Ground-state conditions on ⟨XX⟩ for the spin-1/2 XYZ model in a field on the square-kagome lattice with the short diagonals of its octagons, J = (1, 1, 1, 1), η = 0.5, Δ = 0.2, h = 3

Spins 1/2 with Pauli matrices X, Y, Z sit on the infinite square-kagome lattice with the short diagonals of its octagons. Its 2D cell has six sites (A1, A2, B1 to B4), and B2(1,0) is B2 shifted by (1,0) cells. Each cell's 20 bonds form four symmetry classes:
class 1, J₁ = 1: A1–B1, A1–B2, A1–B3, A1–B4, A2–B1, A2–B2(1,0), A2–B3(1,−1), A2–B4(0,−1) (making a connected net)
class 2, J₂ = 1: B1–B2, B1–B4(0,−1), B2–B3(0,−1), B3–B4 (making squares)
class 3, J₃ = 1: A1–A2, A1–A2(−1,0), A1–A2(0,1), A1–A2(−1,1) (short diagonals, making a connected net)
class 4, J₄ = 1: B1–B2(1,0), B1–B4, B2–B3, B3–B4(−1,0) (short diagonals, making squares)
H = Σ J (XᵢXⱼ + η YᵢYⱼ + Δ ZᵢZⱼ) − h Σ Zᵢ counts each bond once, with η = 0.5, Δ = 0.2 and h = 3. Bound x₂, the mean of ⟨XX⟩ over the class-2 bonds, from both sides, for every periodic state that has the least energy per site, e.

Bounds and ranges are rounded outwards (lower ends down, upper ends up). Widths and percentages come from the printed numbers.

Let x₁, x₂, x₃, x₄ be the means of ⟨XX⟩ over each class, y₁, y₂, y₃, y₄ those of ⟨YY⟩ over each class, z₁, z₂, z₃, z₄ those of ⟨ZZ⟩ over each class and m(A), m(B) those of ⟨Z⟩ over each letter's sites. Then e = (4/3)x₁ + (2/3)x₂ + (2/3)x₃ + (2/3)x₄ + (2/3)y₁ + (1/3)y₂ + (1/3)y₃ + (1/3)y₄ + (4/15)z₁ + (2/15)z₂ + (2/15)z₃ + (2/15)z₄ − m(A) − 2m(B). A ground state is stationary, ⟨[H, O]⟩ = 0 for any local O. It is also stable, ⟨P†[H, P]⟩ ≥ 0, as no local operator P can lower its energy (Bratteli–Kishimoto–Robinson). Both conditions are linear in the state, so they survive averaging over symmetries.

Call B1 site 0 and its neighbours A1, A2, B2, B4(0,−1), B4, B2(1,0) sites 1 to 6. Then
  [H, X₀]/2i = −3Y₀ + 0.2 Y₀Z₁ + 0.2 Y₀Z₂ + 0.2 Y₀Z₃ + 0.2 Y₀Z₄ + 0.2 Y₀Z₅ + 0.2 Y₀Z₆ − 0.5 Z₀Y₁ − 0.5 Z₀Y₂ − 0.5 Z₀Y₃ − 0.5 Z₀Y₄ − 0.5 Z₀Y₅ − 0.5 Z₀Y₆
  [H, Y₀]/2i = 3X₀ − 0.2 X₀Z₁ − 0.2 X₀Z₂ − 0.2 X₀Z₃ − 0.2 X₀Z₄ − 0.2 X₀Z₅ − 0.2 X₀Z₆ + Z₀X₁ + Z₀X₂ + Z₀X₃ + Z₀X₄ + Z₀X₅ + Z₀X₆
For P = aX₀ + ibY₀, stability reads a²(3m(B) − 0.4 z₁ − 0.4 z₂ − 0.4 z₄ − y₁ − y₂ − y₄) + 2ab(−3 + 0.4 m(A) + 0.8 m(B)) + b²(3m(B) − 0.4 z₁ − 0.4 z₂ − 0.4 z₄ − 2x₁ − 2x₂ − 2x₄) ≥ 0 for all real a and b. In particular a = ±b gives 7.6 m(B) − 0.8 z₁ − 0.8 z₂ − 0.8 z₄ − y₁ − y₂ − y₄ − 2x₁ − 2x₂ − 2x₄ − 6 + 0.8 m(A) ≥ 0 and 4.4 m(B) − 0.8 z₁ − 0.8 z₂ − 0.8 z₄ − y₁ − y₂ − y₄ − 2x₁ − 2x₂ − 2x₄ + 6 − 0.8 m(A) ≥ 0.

Any state bounds e from above. These repeat a unit along the given cell vectors, perhaps with commuting or disjoint gates on top, so that interval arithmetic can evaluate them on the infinite lattice.
optimized unit | repeated by | e ≤
six unentangled spins | (1,0) (0,1) | −2.8450
six spins with 20 commuting gates exp(−iθSᶻSᶻ), one a bond, in local axes | (1,0) (0,1) | −2.8657
one 16-site and one 8-site cluster | (2,0) (0,2) | −2.8587
one 16-site and one 8-site cluster joined by five 4-site gates | (2,0) (0,2) | −2.8657

The matrix ⟨P†Q⟩ over any list of operators is positive semidefinite in every state. A ground state averaged over symmetries keeps its energy, so entries can be equated under translations and 8 point operations, and many vanish or coincide by spin symmetries and time reversal. Optimizing over the remaining entries, or moments, is a semidefinite program, whose dual certificate is verified in interval arithmetic. Lists are centred on A1 and B1, with 1 included, and reach is the sum of an operator's sites' distances from the centre, in bonds. This positivity uses X, Y, Z to reach 1 (27+21); H's own bond strings to reach 2 (48+33); other Pauli strings on bonds to reach 2 (96+66). Stability uses X, Y, Z to reach 1 (27+21); bond strings to reach 1 (72+54). The equations come from those short products O of two listed operators whose commutator needs no new moment. Each row minimizes and maximizes x₂, and also e where no trial energy is assumed.
row | constraints | moments | equations | x₂ | width, of the possible 2 | e | seconds for x₂
1 | positivity, and e at most the unentangled state's | 631 | 0 | −0.903 to −0.220 | 34% | ≥ −2.9937 | 1
2 | positivity, and e at most the best trial state's | 631 | 0 | −0.891 to −0.259 | 32% | ≥ −2.9937 | 1
3 | positivity and stationarity, with no trial state | 631 | 14 | −0.908 to 0.882 | 90% | −2.9924 to 4.1928 | 1
4 | row 3, and stability for P on one site | 631 | 14 | −0.811 to 0.154 | 48% | −2.9924 to −2.3333 | 1
5 | row 3, and stability for sums of one-site operators | 791 | 28 | −0.800 to 0.120 | 46% | −2.9924 to −2.3400 | 2
6 | row 5, with bond strings in those sums | 1452 | 88 | −0.796 to 0.104 | 45% | −2.9917 to −2.3578 | 6
7 | row 6 without stationarity | 1452 | 0 | −0.804 to 0.113 | 46% | −2.9924 to −2.3575 | 5
8 | row 6, and e at most the best trial state's | 1452 | 88 | −0.774 to −0.281 | 25% | ≥ −2.9917 | 6
9 | row 8 with longer lists | 3251 | 88 | −0.718 to −0.507 | 11% | ≥ −2.9042 | 45

Row 9 takes X, Y, Z to reach 2 (87+63); H's own bond strings to reach 3 (144+105) for positivity. The trial energy alone (row 2) leaves a window of 0.632, stability and stationarity alone (row 6) leave 0.9, and together (row 8) they leave 0.493. With no wavefunction at all, the conditions prove e ≤ −2.3578, which is weaker than even the unentangled state.

The rows' certificates aren't printed. Row 9 gives the best lower bound on e, and a trial state the best upper one. So −2.9042 ≤ e ≤ −2.8657, which is 0.0207 to 0.0592 below the unentangled state's −2.8450.
The result is −0.718 ≤ x₂ ≤ −0.507, from row 9. The unentangled state has −0.662, and the best trial state has −0.673. Row 8 also bounds other symmetry-averaged means:
mean | proved range
x₁ | −0.186 to 0.054
x₃ | −0.823 to −0.224
x₄ | −0.774 to −0.281
XX on A1–B1(0,1) (2 steps apart) | −0.241 to 0.563
XX on A1–B1(−1,0) (2 steps apart) | −0.241 to 0.563

At other fields, row 6 needs no trial state to give:
h | x₂ | e | width of e's range, relative to its lower end
1 | −0.980 to 0.544 | −2.3287 to −0.6738 | 71%
2 | −0.918 to 0.337 | −2.5669 to −1.4038 | 45%
4 | −0.593 to 0.006 | −3.5682 to −3.3625 | 5.8%
5 | −0.190 to −0.023 | −4.4239 to −4.3723 | 1.2%
7 | −0.063 to −0.023 | −6.3738 to −6.3624 | 0.18%